The magnetization curve of a spin-(½, ½, 3/2, ½) Heisenberg strip with four sites, one triangle and one pentagon per cell

Each cell n ∈ ℤ has spins aₙ, bₙ, cₙ and dₙ of lengths ½, ½, 3/2 and ½ (ħ = 1), and

H = H₀ − h Sᶻ_total, with H₀ = Σₙ [−aₙ·bₙ − dₙ·aₙ₊₁ + 1.5 (aₙ·cₙ + cₙ·aₙ₊₁) − bₙ·dₙ − cₙ·cₙ₊₁].

Bound M, the ground state's Sᶻ per cell, for h ≥ 0.

Bounds on energies, M and h are rounded outwards (lower ones down, upper ones up). Widths come from the printed bounds.

Let e(h) be the ground-state energy per cell. At h = 3, the translates of

K = −a₂·b₂ − d₁·a₂ + 1.5 a₂·c₂ + 1.5 c₁·a₂ − b₁·d₁ − c₁·c₂ − 3 aᶻ₂ + 0.4 bᶻ₁ − 3.4 bᶻ₂ − 1.5 cᶻ₁ − 1.5 cᶻ₂ − 3 dᶻ₁

add up to H. The lowest sectors of K begin at −10.537 for total Sᶻ = 2 (32 states), −11.604 for 3 (17), −11.6233 for 4 (6) and −9.75 for 5 (1). So e(3) ≥ −11.624.

Below, L ≤ e comes in the same way from clusters of up to ten spins, with optimized weights. These are separate certificates, which are not printed, and L(3) = −11.14 improves on the bound from K. A matrix-product state with ⟨H₀⟩ ≤ ε and magnetization m (both rounded safely) gives e ≤ U = ε − hm, rounded up. Reversing all spins shows that M ≥ 0 for h > 0. A ground state at h is a trial state at h′, so (h′ − h)M ≤ U(h) − L(h′), and the best h′ on each side gives the last column. A cluster certificate proves M = 3 for h > 5.343.

h | ε | m | U | L | proved M
0 | −5.7738 | 0 | −5.7738 | −5.894 | within ±0.97
0.5 | −5.4348 | 1.4145 | −6.142 | −6.257 | 0.49 to 2.00
1 | −5.0553 | 2 | −7.0553 | −7.141 | 1.59 to 2.05
1.5 | −5.0553 | 2 | −8.0553 | −8.138 | 1.82 to 2.06
2 | −5.0553 | 2 | −9.0553 | −9.149 | 1.91 to 2.09
2.5 | −5.0553 | 2 | −10.0553 | −10.148 | 1.94 to 2.17
3 | −5.0553 | 2 | −11.0553 | −11.14 | 1.95 to 2.30
3.5 | −4.3745 | 2.2109 | −12.1126 | −12.236 | 1.98 to 2.46
4 | −3.7636 | 2.3738 | −13.2588 | −13.355 | 2.11 to 2.62
4.5 | −3.0447 | 2.5428 | −14.4873 | −14.566 | 2.26 to 2.77
5 | −2.1077 | 2.7397 | −15.8062 | −15.878 | 2.48 to 2.89
5.5 | −0.75 | 3 | −17.25 | −17.25 | 3

The trial energy −5.0553 − 2h exceeds L(1) by at most 0.0857 and L(3) by at most 0.0847, so 2 − 0.0857/(h − 1) ≤ M ≤ 2 + 0.0847/(3 − h) in between. For 1.5 ≤ h ≤ 2.5, this keeps M within 1.82 to 2.17, where 2 is 2/3 of saturation. The trial state at h = 1 has, averaged over n, ⟨aᶻₙ⟩ = −0.313, ⟨bᶻₙ⟩ = 0.491, ⟨cᶻₙ⟩ = 1.332, ⟨dᶻₙ⟩ = 0.491, ⟨aₙ·bₙ⟩ = −0.077, ⟨dₙ·aₙ₊₁⟩ = −0.077, ⟨aₙ·cₙ⟩ = −0.941, ⟨cₙ·aₙ₊₁⟩ = −0.941, ⟨bₙ·dₙ⟩ = 0.246 and ⟨cₙ·cₙ₊₁⟩ = 2.141.

At h = 2, the rows 1 and 3 give (−7.141 + 9.0553)/1 ≤ M ≤ (−9.0553 + 11.14)/1. That interval depends on the cluster (a run of sites in the order a₁, b₁, c₁, d₁, a₂, …) as follows.

best of up to three clusters of each length, by the sum of both L | L(1) | L(3) | M(2) | width, as a part of saturation | time
b₁…c₂ | −7.35 | −11.624 | 1.70 to 2.57 | 29% | 0.1 s
a₁…c₂ | −7.294 | −11.289 | 1.76 to 2.24 | 16% | 0.3 s
c₁…b₃ | −7.289 | −11.289 | 1.76 to 2.24 | 16% | 0.5 s
a₁…a₃ | −7.233 | −11.141 | 1.82 to 2.09 | 9.0% | 1 s
first table (up to 10 spins) | −7.141 | −11.14 | 1.91 to 2.09 | 6.0% | 2 s

The rounded table can't prove an exactly flat plateau, but it limits how wide one can be. A state of magnetization M has ⟨H₀⟩ ≥ L + hM for every row of the first table. To be a ground state it must lie at or below every trial energy, which is possible only between the fields listed here for chosen values of M.

M | ⟨H₀⟩ ≥ | lowest h | highest h
0 | −5.894 | 0 | (−5.4348 + 5.894)/1.4145 ≤ 0.33
1 | −5.757 | (−5.757 + 5.7738)/1 ≥ 0.01 | (−5.0553 + 5.757)/(2 − 1) ≤ 0.71
2 | −5.138 | (−5.138 + 5.4348)/(2 − 1.4145) ≥ 0.50 | (−4.3745 + 5.138)/(2.2109 − 2) ≤ 3.63